Blume–Emery–Griffiths model on the centred rectangular lattice, with J₁, J₂, J₃, J₄, K₁ and D

The infinite centred rectangular lattice consists of the integer points (x, y) with x + y even, with metric R² = x² + 2y². Each site has a spin S = 0 or ±1, and H = Σ J SᵢSⱼ + Σ K Sᵢ²Sⱼ² + Σ D Sᵢ², counting each pair once, with couplings labelled by symmetry class.

class | R² | example | pairs per site
1 | 3 | (0,0) to (1,1) | 2
2 | 4 | (0,0) to (2,0) | 1
3 | 8 | (0,0) to (0,2) | 1
4 | 11 | (0,0) to (3,1) | 2

Bound the ground-state energy per site, E₀, for (J₁, J₂, J₃, J₄, K₁, D) = (−5, 1, 1, 4, 1, 9), (5, 2, 1, 3, 5, 4) and (6, 1, 2, −1, 1, 3).

With spatial averages Q = ⟨S²⟩, C = ⟨SᵢSⱼ⟩ and X = ⟨Sᵢ²Sⱼ²⟩, the energy per site is E = 2J₁C₁ + J₂C₂ + J₃C₃ + 2J₄C₄ + 2K₁X₁ + DQ. An inequality that holds in every state of a small cluster can be averaged over all the cluster's symmetry images. That makes it a linear constraint on these moments in any configuration, periodic or not. Below, a, b, c, … are the values on a cluster's sites, in order, and brackets give the classes of their pairs. Each step adds a constraint that the last optimum violates, and minimizes E again. The steps were picked from a wider search, with the final certificate known.

For (−5, 1, 1, 4, 1, 9), E = 9Q − 10C₁ + C₂ + C₃ + 8C₄ + 2X₁. Term by term, E ≥ −20 at the moments (Q, C₁, C₂, C₃, C₄, X₁) = (0, 1, −1, −1, −1, 0).
On the pair a (0,0), b (1,1) [in class 1], the integer N = a−b has ⟨N⟩ = 0 and ⟨N²⟩ = 2Q − 2C₁, so N(N−1) ≥ 0 gives L₁ = Q − C₁ ≥ 0. It was −1 at the last optimum; now linear programming gives E ≥ −11 at (1, 1, −1, −1, −1, 0).
On the sites of L₁, −ab + a²b² ≥ 0 in all 3² states, so L₂ = −C₁ + X₁ ≥ 0. It was −1; now E ≥ −10 at (0, 0, −1, −1, −1, 0).
On (0,0), (3,1) [in class 4], a² + b² + 2ab ≥ 0 in all 3² states, so L₃ = Q + C₄ ≥ 0. It was −1; now E ≥ −9 at (1, 1, −1, −1, −1, 1).
On the triangle a (0,0), b (2,0), c (1,1) [ac, bc in class 1; ab in 2], a² + b² + 2c² + 2ab − 2ac − 2bc − a²c² − b²c² ≥ 0 in all 3³ states, so L₄ = 2Q − 2C₁ + C₂ − X₁ ≥ 0. It was −2; now E ≥ −7 at (1, 1, 1, −1, −1, 1).
On (−2,0), (0,0), (1,1) [bc in 1; ab in 2; ac in 4], a² + c² − ab + 2ac − bc ≥ 0 in all 3³ states, so L₅ = 2Q − C₁ − C₂ + 2C₄ ≥ 0. It was −2; now E ≥ −9/2 at (1, 1/2, −1/2, −1, −1, 1/2).
On the sites of L₁, −a² − b² + a²b² ≥ −1 in all 3² states, so L₆ = 1 − 2Q + X₁ ≥ 0. It was −1/2; now E ≥ −10/3 at (2/3, 1/3, −1/3, −1, −2/3, 1/3).
On (0,0), (0,2) [in class 3], a² + b² + 2ab ≥ 0 in all 3² states, so L₇ = Q + C₃ ≥ 0. It was −1/3; now E ≥ −3 at (2/3, 1/3, −1/3, −2/3, −2/3, 1/3).
On (0,0), (3,1), (0,2) [ac in 3; ab, bc in 4], a² + 2b² + c² + 3ab + 2ac + 3bc ≥ 0 in all 3³ states, so L₈ = 2Q + C₃ + 3C₄ ≥ 0. It was −4/3; now E ≥ −5/3 at (2/3, 1/3, −1/3, 2/3, −2/3, 1/3).
The certificate is E + 5/3 = 3L₂ + (5/3)L₃ + (8/3)L₄ + (5/3)L₅ + (5/3)L₆ + L₈, in which no term is negative. From above, a search of periodic cells suggests S = −1 where x ≡ 0, 1 mod 6; S = +1 for 3, 4; otherwise S = 0 (6-site cell). Per cell SᵢSⱼ sums to 4 over 12, −2 over 6, 4 over 6 and −8 over 12 pairs, which matches the optimum, so E₀ = −5/3.
Relative to the ordering energy (a uniformly random configuration’s energy minus this one’s), 62/9 + 5/3 = 77/9, the gap went 214%, 109%, 97%, 86%, 62%, 33%, 19%, 16%, 0, and dropping one constraint reopens it to 13% (L₂), 2.4% (L₃), 62% (L₄), 39% (L₅), 9.7% (L₆) or 16% (L₈). For general couplings the multipliers are (J₃ − 2J₄ + 4K₁ + D)/2 on L₂, (4J₁ + 4J₂ − 8J₃ + 4J₄ + 4K₁ + D)/3 on L₃, (2J₂ + 2J₄ − 4J₁ − J₃ − 4K₁ − D)/6 on L₄, (2J₄ − 4J₁ − 4J₂ − J₃ − 4K₁ − D)/6 on L₅, (J₂ + 4J₄ − 2J₁ − 2J₃ − 2K₁ − 2D)/3 on L₆ and J₃ on L₈. Varying J₄ alone, the proof holds for 11/4 ≤ J₄ ≤ 7. Below 11/4 the structure is beaten by S = 0 everywhere, with moments (0, 0, 0, 0, 0, 0). Above 7 it is beaten by S = −1 where x ≡ 0, 1, 2 mod 6; otherwise S = +1 (6-site cell), with moments (1, 1/3, −1/3, 1, −1, 1).

For (5, 2, 1, 3, 5, 4), E = 4Q + 10C₁ + 2C₂ + C₃ + 6C₄ + 10X₁. With L₁ to L₈, E ≥ −25/2 at (1/2, −1, −1, 1/2, −1/2, 0).
On the sites of L₁, ab + a²b² ≥ 0 in all 3² states, so L₉ = C₁ + X₁ ≥ 0. It was −1; now E ≥ −3 at (1, −1, −1, 1, −1, 1).
On the sites of L₅, 2a² + 2ab + 2ac + bc + b²c² ≥ 0 in all 3³ states, so L₁₀ = 2Q + C₁ + 2C₂ + 2C₄ + X₁ ≥ 0. It was −2; now E ≥ −1 at (1, −1, 0, 1, −1, 1).
On the sites of L₅, a² + c² + ab + 2ac + bc ≥ 0 in all 3³ states, so L₁₁ = 2Q + C₁ + C₂ + 2C₄ ≥ 0. It was −1; now E ≥ −1/2 at (1/2, 0, 0, 1/2, −1/2, 0).
On the parallelogram a (0,0), b (2,0), c (−1,1), d (1,1) [ac, ad, bd in 1; bc in 4], −a² − d² + bc + a²c² + a²d² + b²d² ≥ −1 in all 3⁴ states, so L₁₂ = 1 − 2Q + C₄ + 3X₁ ≥ 0. It was −1/2; now E ≥ −2/5 at (3/5, −1/5, −1/5, 0, −2/5, 1/5).
On the parallelogram a (0,0), b (2,0), c (−1,1), d (1,1) [ac, ad, bd in 1; ab, cd in 2; bc in 4], 2b² + 2c² + 2ab + 2ac + ad + 4bc + 2bd + 2cd + a²d² ≥ 0 in all 3⁴ states, so L₁₃ = 4Q + 5C₁ + 4C₂ + 4C₄ + X₁ ≥ 0. It was −4/5; now E ≥ −1/3 at (1/3, 0, 0, 1/3, −1/3, 0).
The certificate is E + 1/3 = (2/3)L₃ + L₈ + (15/2)L₉ + (1/3)L₁₂ + (1/2)L₁₃ + X₁. Take S = −1 where x ≡ 0 mod 6; S = +1 for 3; otherwise S = 0 (6-site cell). Per cell SᵢSⱼ sums to 0 over 12, 0 over 6, 2 over 6 and −4 over 12 pairs, which matches the optimum, so E₀ = −1/3.
Relative to the ordering energy, 64/9 + 1/3 = 67/9, the gap went 163%, 36%, 9.0%, 2.2%, 0.90%, 0, and dropping one constraint reopens it to 13% (L₈), 99% (L₉), 2.2% (L₁₂) or 0.90% (L₁₃). Dropping just L₃ costs nothing. As C₄ = −1/3 + (2/3)L₃ + (1/3)L₁₂ − X₁, any configuration within ε of E₀ has −1/3 − ε ≤ C₄ ≤ −1/3 + ε.

For (6, 1, 2, −1, 1, 3), E = 3Q + 12C₁ + C₂ + 2C₃ − 2C₄ + 2X₁. With L₁ to L₁₃, E ≥ −12 at (0, −1, 0, 0, 1, 1).
On the sites of L₃, (a−b)(a−b−1) ≥ 0 gives L₁₄ = Q − C₄ ≥ 0. It was −1, but (1, −1, −1, −1, 1, 1) still reaches −12.
On the sites of L₈, (a−2b+c)(a−2b+c−1) ≥ 0 gives L₁₅ = 3Q + C₃ − 4C₄ ≥ 0. It was −2; now E ≥ −21/2 at (1, −1, −1/2, −1, 1/2, 1).
On the rhombus a (1,−1), b (0,0), c (2,0), d (1,1), add these lines, whose means follow the arrows:
  2(b² + c²) + a² + d² → 6Q
  3(ab + ac + bd + cd) → 12C₁
  4bc → 4C₂
  2ad → 2C₃
Over 3⁴ states the least sum is 0, so L₁₆ = 3Q + 6C₁ + 2C₂ + C₃ ≥ 0. It was −5; now E ≥ −6 at (1, −1, 1, 1, 1, 1).
On the sites of L₅, b² + c² − ab − ac + bc − b²c² ≥ 0 in all 3³ states, so L₁₇ = 2Q + C₁ − C₂ − C₄ − X₁ ≥ 0. It was −2; now E ≥ −3 at (2/3, −1/3, 1/3, −2/3, 1/3, 1/3).
On a (1,−1), b (−2,0), c (0,0), d (2,0), e (1,1), add:
  4c² − (a² + e²) − 2d² → 0
  7(ac + ce) + 2(ad + de) → 18C₁
  2cd − 6bc → −4C₂
  4ae → 4C₃
  −3(ab + be) → −6C₄
  2(a²d² + d²e²) + a²c² + c²e² → 6X₁
Over 3⁵ states the least sum is −6, so L₁₈ = 3 + 9C₁ − 2C₂ + 2C₃ − 3C₄ + 3X₁ ≥ 0. It was −2; now E ≥ −16/7 at (5/7, −3/7, −1/7, 5/7, 5/7, 3/7).
On the sites of L₅, a² + c² − ab − 2ac + bc ≥ 0 in all 3³ states, so L₁₉ = 2Q + C₁ − C₂ − 2C₄ ≥ 0. It was −2/7; now E ≥ −9/4 at (3/4, −1/2, 0, 3/4, 1/2, 1/2).
The certificate is E + 9/4 = (9/8)L₆ + (3/8)L₉ + (5/4)L₁₆ + (5/8)L₁₇ + (3/8)L₁₈ + (1/8)L₁₉. Take S = 0 where x ≡ 0, 4 mod 8; S = −1 for 1, 3, 6; otherwise S = +1 (8-site cell). Per cell SᵢSⱼ sums to −8 over 16, 0 over 8, 6 over 8 and 8 over 16 pairs, which matches the optimum, so E₀ = −9/4.
Relative to the ordering energy, 26/9 + 9/4 = 185/36, the gap went 190%, 190%, 161%, 73%, 15%, 0.69%, 0, and dropping one constraint reopens it to 4.9% (L₆), 1.1% (L₉), 71% (L₁₆), 1.6% (L₁₇), 15% (L₁₈) or 0.69% (L₁₉). For general couplings the multipliers are (12J₁ + 4J₂ − 23J₃ − 12J₄ − 12K₁ − 7D)/8 on L₆, (4J₁ − 4J₂ − 13J₃ + 12J₄ + 12K₁ + 3D)/8 on L₉, (4J₁ + 4J₂ − 5J₃ − 4J₄ − 4K₁ − D)/12 on L₁₆, (12J₁ − 4J₂ − 19J₃ + 4J₄ − 12K₁ − 3D)/8 on L₁₇, (17J₃ + 4J₄ + 4K₁ + D − 4J₁ − 4J₂)/24 on L₁₈ and (4J₂ + J₃ + 4K₁ + D − 4J₁ − 12J₄)/8 on L₁₉. Varying J₂ alone, the proof holds for 3/4 ≤ J₂ ≤ 7/4. Below 3/4 the structure is beaten by S = −1 where x ≡ 0 mod 2; otherwise S = +1 (2-site cell), with moments (1, −1, 1, 1, −1, 1).

The searches whose results were kept took 0.5 s.